The ground-state spin of Fe₈ as a sulfide-bridged singly bridged double cubane

Sites 1, 2, 3, 6, 7, 8 are Fe²⁺ (s = 2); sites 4, 5 are Fe³⁺ (s = 5/2). H = Σ J Sᵢ·Sⱼ over 13 bonds (model values, cm⁻¹):
J = 300 on 4–5
J = 100 on 1–2, 1–3, 1–4, 2–3, 2–4, 3–4, 5–6, 5–7, 5–8, 6–7, 6–8, 7–8
Without diagonalizing, which total spin from 0 to 17 has the least energy E(S)? M is the total Sᶻ.

Bounds are rounded outwards (lower ones down, upper ones up). Differences and the percentage come from the printed bounds.

Lieb–Mattis fails on the loop 1–2–3–1, with its 3 antiferromagnetic bonds. A best collinear state turns 2, 3, 5, 6 down and frustrates 1–4, 2–3, 5–6, 7–8, for an energy −7275 + 2×1800 = −3675 and |M| = 0.

S(A) sums the spins on the sites A, and a ⊗ b → c gives the sizes of two spins and of their sum. In a coupled state Sᵢ acts as gᵢS(A) (projection theorem), with g = 1 at first. Joining A to B adds the energy K times the product S(A)·S(B), where K = Σ J gᵢgⱼ over the bonds between them:
  Align S(1,5) to 9/2: g = 4/9 for s = 2 and 5/9 for s = 5/2.
  Align S(4,7) to 9/2: g = 4/9 for s = 2 and 5/9 for s = 5/2.
  S₆ with S₈, 2 ⊗ 2 → 0: product (0 − 6 − 6)/2 = −6, K = 100, energy −600.
  S₂ with S₃, 2 ⊗ 2 → 0: product (0 − 6 − 6)/2 = −6, K = 100, energy −600.
  S(1,5) with S(4,7), 9/2 ⊗ 9/2 → 0: product (0 − 24.75 − 24.75)/2 = −24.75, K = 2×100×(4/9)×(5/9) + 300×(5/9)×(5/9) = 11500/81, energy −31625/9.
So min E ≤ −2×600 − 31625/9 = −42425/9, with S = 0. A matrix-product state certifies E(0) ≤ −4727.8. Any sector with a lower bound above that is out.

Split H − 250M into solvable pieces, whose minima add up to a lower bound. M′ is a piece's own M:
  300 S₄·S₅ is least at 5/2 ⊗ 5/2 → 0: 300×(−8.75) = −2625
  50 S(1,2,3,4)² − 250M′ is least at spin 3/2: 50×3.75 − 250×(3/2) = −187.5; likewise S(5,6,7,8)²
The pieces' fields total 250 on every site. Subtract the squares' s(s+1) terms, 2675. The sum is −2625 − 2×187.5 − 2675 = −5675, so at M = S, E(S) ≥ −5675 + 250S. That reaches −4727.8 at S ≈ 3.79, and excludes S ≥ 4.

A moment bound minimizes ⟨H⟩ requiring only ⟨O†O⟩ ≥ 0 for spin polynomials O of a given degree (at degree 3, scalars and vectors on connected sites), and that S² acts as S(S+1) in the moments used. Optimality adds two facts about a sector's lowest state: ⟨[H, Sᵢ·Sⱼ×Sₖ]⟩ = 0, and ⟨[O, [H, O]]⟩ ≥ 0 for O = Σ c Sᵢ·Sⱼ. Certified bounds on E(S) (costs are for S = 0), with a dash where one wasn't run:
S | multiplets | degree 1 (5 moments, <0.1 s) ≥ | degree 2 (37, <0.1 s) ≥ | + optimality (37, 0.1 s) ≥ | + degree 3 (111, 0.4 s) ≥ | trial ≤
0 | 1325 | −5300.1 | −4731.3 | −4731.3 | −4729.8 | −4727.8
1 | 3785 | −5250.1 | −4681.4 | −4681.4 | −4678.2 | −4677.7
2 | 5720 | −5150.1 | −4581.5 | – | – | –
3 | 6910 | −5000.1 | −4431.8 | – | – | –
The spins not listed are already excluded.

Degree 1 removes none; degree 2 removes S = 1, 2 and 3. E(0) is enclosed to 2 cm⁻¹ (0.042% of 4727.8). So the ground state has S = 0, as the collinear state suggests. The lowest level of another spin lies between −4678.2 + 4727.8 = 49.6 and −4677.7 + 4729.8 = 52.1 cm⁻¹ higher.

Uncertified, symmetrized ⟨Sᵢ·Sⱼ⟩ at S = 0 in the last relaxation (trial state in brackets), for one bond of each symmetry class: −2.12 (−2.00) on 1–2, −1.80 (−1.93) on 1–4, −7.93 (−7.89) on 4–5.